Intermediate Hamiltonians for a sum of two powers in two dimensions

In the continuum in two dimensions, H = −∇² + V(r) (ħ = 1, mass ½), with V(r) = r² + 0.2√r. Bound the lowest level E with |m| = 1 and with |m| = 2, by splitting off a solvable harmonic Hamiltonian H₀ and projecting the rest on N functions. Errors, in brackets, are relative to the kinetic energy.

Bounds are rounded outwards (lower ones down, upper ones up). Errors come from the printed numbers.

Write H = H₀ + W with W > 0. By Cauchy–Schwarz, W ≥ Σ|i⟩(B⁻¹)ᵢⱼ⟨j| for any N functions, where Bᵢⱼ = ⟨i|1/W|j⟩. Bazley takes H₀'s lowest eigenstates, so the levels are bounded below by those of an N×N matrix, but capped at the first level of H₀ that is left out. Ritz's upper bound uses ⟨i|W|j⟩ in place of B⁻¹. Integrals and eigenvalues are enclosed in interval arithmetic, and errors are measured from the middle of a validated node count's interval. The tables give that matrix's lowest eigenvalue, the cap, and the resulting bounds.

For |m| = 1, 4.22617768 < E < 4.22617769, with a kinetic energy near 2.03, and the next level is between 8.261747 and 8.261748, with a kinetic energy near 4.03. The base potential r² leaves W = 0.2√r. H₀'s levels begin 4, 8 and 12, and its first two reduced radial functions are r^(3/2) e^(−r²/2) and (1 − r²/2)r^(3/2) e^(−r²/2). In the first, ⟨1/W⟩ ≈ 4.59531, whose inverse 0.217613 replaces ⟨W⟩ ≈ 0.226601. For N = 2, with normalized functions, B ≈ [[4.59531, 0.812344], [0.812344, 4.16450]] and B⁻¹ ≈ [[0.225385, −0.0439645], [−0.0439645, 0.248701]].
N | matrix's lowest | cap | lower | Ritz | lower, next level
1 | 4.21761 | 8 | 4.2176 (0.42%) | 4.22661 (0.021%) | 8.00 (6.5%)
2 | 4.22490 | 12 | 4.2249 (0.063%) | 4.226204 (0.0013%) | 8.249 (0.32%)
3 | 4.225735 | 16 | 4.22573 (0.022%) | 4.2261829 (0.00026%) | 8.2596 (0.053%)
4 | 4.225963 | 20 | 4.22596 (0.011%) | 4.2261794 (0.000084%) | 8.26098 (0.019%)
6 | 4.2260977 | 28 | 4.226097 (0.0040%) | 4.22617806 (0.000018%) | 8.26152 (0.0056%)

Lowering the base to r² − 6 makes W more nearly constant, but lowers the caps. In its lowest state, ⟨1/W⟩ ≈ 0.16060885, whose inverse 6.226307 replaces ⟨W⟩ ≈ 6.226601. For N = 2, with normalized functions, B ≈ [[0.16060885, 0.0010306673], [0.0010306673, 0.15971152]] and B⁻¹ ≈ [[6.226565, −0.04018193], [−0.04018193, 6.261548]].
N | matrix's lowest | cap | lower | Ritz | lower, next level
1 | 4.226307 | 2 | 2.00 (110%) | 4.22661 (0.021%) | 2.00 (155%)
2 | 4.2261649 | 6 | 4.226164 (0.00067%) | 4.226204 (0.0013%) | 6.00 (56%)
3 | 4.22617064 | 10 | 4.2261706 (0.00035%) | 4.2261829 (0.00026%) | 8.261725 (0.00056%)
4 | 4.22617384 | 14 | 4.2261738 (0.00019%) | 4.2261794 (0.000084%) | 8.261734 (0.00033%)
6 | 4.22617617 | 22 | 4.2261761 (0.000078%) | 4.22617806 (0.000018%) | 8.2617431 (0.00011%)
The cap sets the lower bound on E at N = 1.
The lowered base gives the better lower bound on E at N = 2, 3, 4 and 6.

For |m| = 2, 6.25457417 < E < 6.25457418, with a kinetic energy near 3.03, and the next level is between 10.281229 and 10.281230, with a kinetic energy near 5.04. With the base r², H₀'s levels begin 6, 10 and 14, and its first two reduced radial functions are r^(5/2) e^(−r²/2) and (1 − r²/3)r^(5/2) e^(−r²/2). In the first, ⟨1/W⟩ ≈ 4.02090, whose inverse 0.248701 replaces ⟨W⟩ ≈ 0.254926. For N = 2, with normalized functions, B ≈ [[4.02090, 0.580367], [0.580367, 3.76959]] and B⁻¹ ≈ [[0.254353, −0.0391602], [−0.0391602, 0.271310]].
N | matrix's lowest | cap | lower | Ritz | lower, next level
1 | 6.24870 | 10 | 6.2487 (0.19%) | 6.25493 (0.012%) | 10.00 (5.6%)
2 | 6.253971 | 14 | 6.25397 (0.020%) | 6.254590 (0.00052%) | 10.2716 (0.19%)
3 | 6.254416 | 18 | 6.25441 (0.0054%) | 6.2545766 (0.000080%) | 10.2800 (0.024%)
4 | 6.2545130 | 22 | 6.254513 (0.0020%) | 6.25457483 (0.000022%) | 10.28088 (0.0069%)
6 | 6.254557998 | 30 | 6.254557 (0.00057%) | 6.25457429 (3.8×10⁻⁶%) | 10.281159 (0.0014%)

Lowering the base to r² − 6 makes W more nearly constant, but lowers the caps. In its lowest state, ⟨1/W⟩ ≈ 0.15988005, whose inverse 6.254689 replaces ⟨W⟩ ≈ 6.25493. For N = 2, with normalized functions, B ≈ [[0.159880054, 0.000938836916], [0.000938836916, 0.159213765]] and B⁻¹ ≈ [[6.2549055, −0.036883345], [−0.036883345, 6.2810815]].
N | matrix's lowest | cap | lower | Ritz | lower, next level
1 | 6.254689 | 4 | 4.00 (74%) | 6.25493 (0.012%) | 4.00 (125%)
2 | 6.25456764 | 8 | 6.2545676 (0.00022%) | 6.254590 (0.00052%) | 8.00 (45%)
3 | 6.25457125 | 12 | 6.2545712 (0.000098%) | 6.2545766 (0.000080%) | 10.281216 (0.00027%)
The cap sets the lower bound on E at N = 1.
The lowered base gives the better lower bound on E at N = 2 and 3.